Anisotropic Rabi model with a Stark term: bounds on ⟨a†a⟩

A doublet (σz = ±1, σ₊ = σ₋† = |↑⟩⟨↓|) couples to an untruncated oscillator a. In units of a's quantum,
H = a†a + 0.1σz + 0.1σz a†a + 0.8(aσ₊ + a†σ₋) + 1.5(a†σ₊ + aσ₋).
Enclose ⟨a†a⟩ in the lowest of the states that H connects to |0,↓⟩ (no quanta).

Bounds are rounded outwards (lower ones down, upper ones up), and pivots are rounded down. Widths come from the printed numbers.

aσ₊ annihilates |0,↓⟩, and a†σ₊ and a†σ₋ alternately generate |0,↓⟩, |1,↑⟩, |2,↓⟩, |3,↑⟩, |4,↓⟩, …. In this chain d(n) = ⟨n|H|n⟩ and β(n) = ⟨n−1|H|n⟩², counting sites from 0.
|2j,↓⟩: d(2j) = 2j − 0.1 − 0.1(2j) = 1.8j − 0.1, β(2j) = 0.64(2j).
|2j+1,↑⟩: d(2j+1) = (2j+1) + 0.1 + 0.1(2j+1) = 2.2j + 1.2, β(2j+1) = 2.25(2j+1).
Thus d = −0.1, 1.2, 1.7, 3.4, 3.5, 5.6, 5.3, 7.8, … and β = 0, 2.25, 1.28, 6.75, 2.56, 11.25, 3.84, 15.75, ….

The lowest state is a trial state for H + εa†a, whose lowest level therefore obeys E(ε) ≤ E(0) + ε⟨a†a⟩. So E(0) is needed from above, and E(±ε) from below. The state ψ = (200, −175, 139, −91, 47, −25, 10, −5, 1) has Σψ² = 101187 and Σdψ² = −4000 + 36750 + 32845.7 + 28155.4 + 7731.5 + 3500 + 530 + 195 + 7.1 = 105714.7, and the links subtract 2(35000√2.25 + 24325√1.28 + 12649√6.75 + 4277√2.56 + 1175√11.25 + 250√3.84 + 50√15.75 + 5√5.12) ≥ 248735, so ⟨H⟩ ≤ (105714.7 − 248735)/101187 ≤ −1.4134. Its own value of a†a, (30625 + 38642 + 24843 + 8836 + 3125 + 600 + 175 + 8)/101187 ≈ 1.06, is no bound.

For ε = 0.05, d(2j) = 1.9j − 0.1 and d(2j+1) = 2.3j + 1.25. For any weight q > 0, a link can lower the energy by at most qψ(n)² + (β/q)ψ(n−1)², by a completed square. So H ≥ diag R, with R(n) = d(n) − q(n) − β(n+1)/q(n+1) and q(0) = 0. The weights q(2j) = 0.5(2j) and q(2j+1) = 0.9(2j+1) give
R(2j) = 1.9j − 0.1 − 0.5(2j) − 2.5 = 0.9j − 2.6,
R(2j+1) = 2.3j + 1.25 − 0.9(2j+1) − 1.28 = 0.5j − 0.93.
Beyond site 8, R(n) ≥ R(9) = 1.07 ≥ x = −1.3641, so there the pivots of H − x, eliminated inwards by p(n) = d(n) − x − β(n+1)/p(n+1), are at least q(n). From q(9) = 8.1, rounding down:
p(8): 8.8641 − 20.25/8.1 → 6.3641
p(7): 9.5141 − 5.12/6.3641 → 8.7095
p(6): 6.9641 − 15.75/8.7095 → 5.1557
p(5): 7.2141 − 3.84/5.1557 → 6.4692
p(4): 5.0641 − 11.25/6.4692 → 3.325
p(3): 4.9141 − 2.56/3.325 → 4.1441
p(2): 3.1641 − 6.75/4.1441 → 1.5352
p(1): 2.6141 − 1.28/1.5352 → 1.7803
p(0): 1.2641 − 2.25/1.7803 → 0.0002
All are positive, so E(0.05) ≥ −1.3641.

For ε = −0.05, d(2j) = 1.7j − 0.1 and d(2j+1) = 2.1j + 1.15. The same q gives R(2j) = 0.7j − 2.6 and R(2j+1) = 0.3j − 1.03. Beyond site 8, R(n) ≥ R(9) = 0.17 ≥ x = −1.4702, and from q(9) = 8.1:
p(8): 8.1702 − 20.25/8.1 → 5.6702
p(7): 8.9202 − 5.12/5.6702 → 8.0172
p(6): 6.4702 − 15.75/8.0172 → 4.5056
p(5): 6.8202 − 3.84/4.5056 → 5.9679
p(4): 4.7702 − 11.25/5.9679 → 2.8851
p(3): 4.7202 − 2.56/2.8851 → 3.8328
p(2): 3.0702 − 6.75/3.8328 → 1.309
p(1): 2.6202 − 1.28/1.309 → 1.6423
p(0): 1.3702 − 2.25/1.6423 → 0.0001
So E(−0.05) ≥ −1.4702.

Hence ⟨a†a⟩ ≥ (−1.3641 + 1.4134)/0.05 = 0.986 and ⟨a†a⟩ ≤ (−1.4134 + 1.4702)/0.05 = 1.136. With more digits in the energies, and ⟨a†a⟩ ≈ 1.06 as the scale:
last site kept | ε | lower | upper | width/⟨a†a⟩
4 | ±0.1 | 0.58 | 1.76 | 1.1
4 | ±0.01 | −3.21 | 5.51 | 8.2
4 | ±0.001 | −42.3 | 44.6 | 82
8 | ±0.1 | 0.93 | 1.22 | 0.27
8 | ±0.01 | 1.037 | 1.077 | 0.038
8 | ±0.001 | 0.99 | 1.12 | 0.12
13 | ±0.1 | 0.93 | 1.22 | 0.27
13 | ±0.01 | 1.042 | 1.071 | 0.027
13 | ±0.001 | 1.0549 | 1.0578 | 0.0027

The curvature −E″(0) ≈ 2.8 adds about 2.8|ε| to the width at small ε, while errors in the energies are divided by |ε|. From the row with last site 13 and ε = ±0.001, 1.0549 ≤ ⟨a†a⟩ ≤ 1.0578.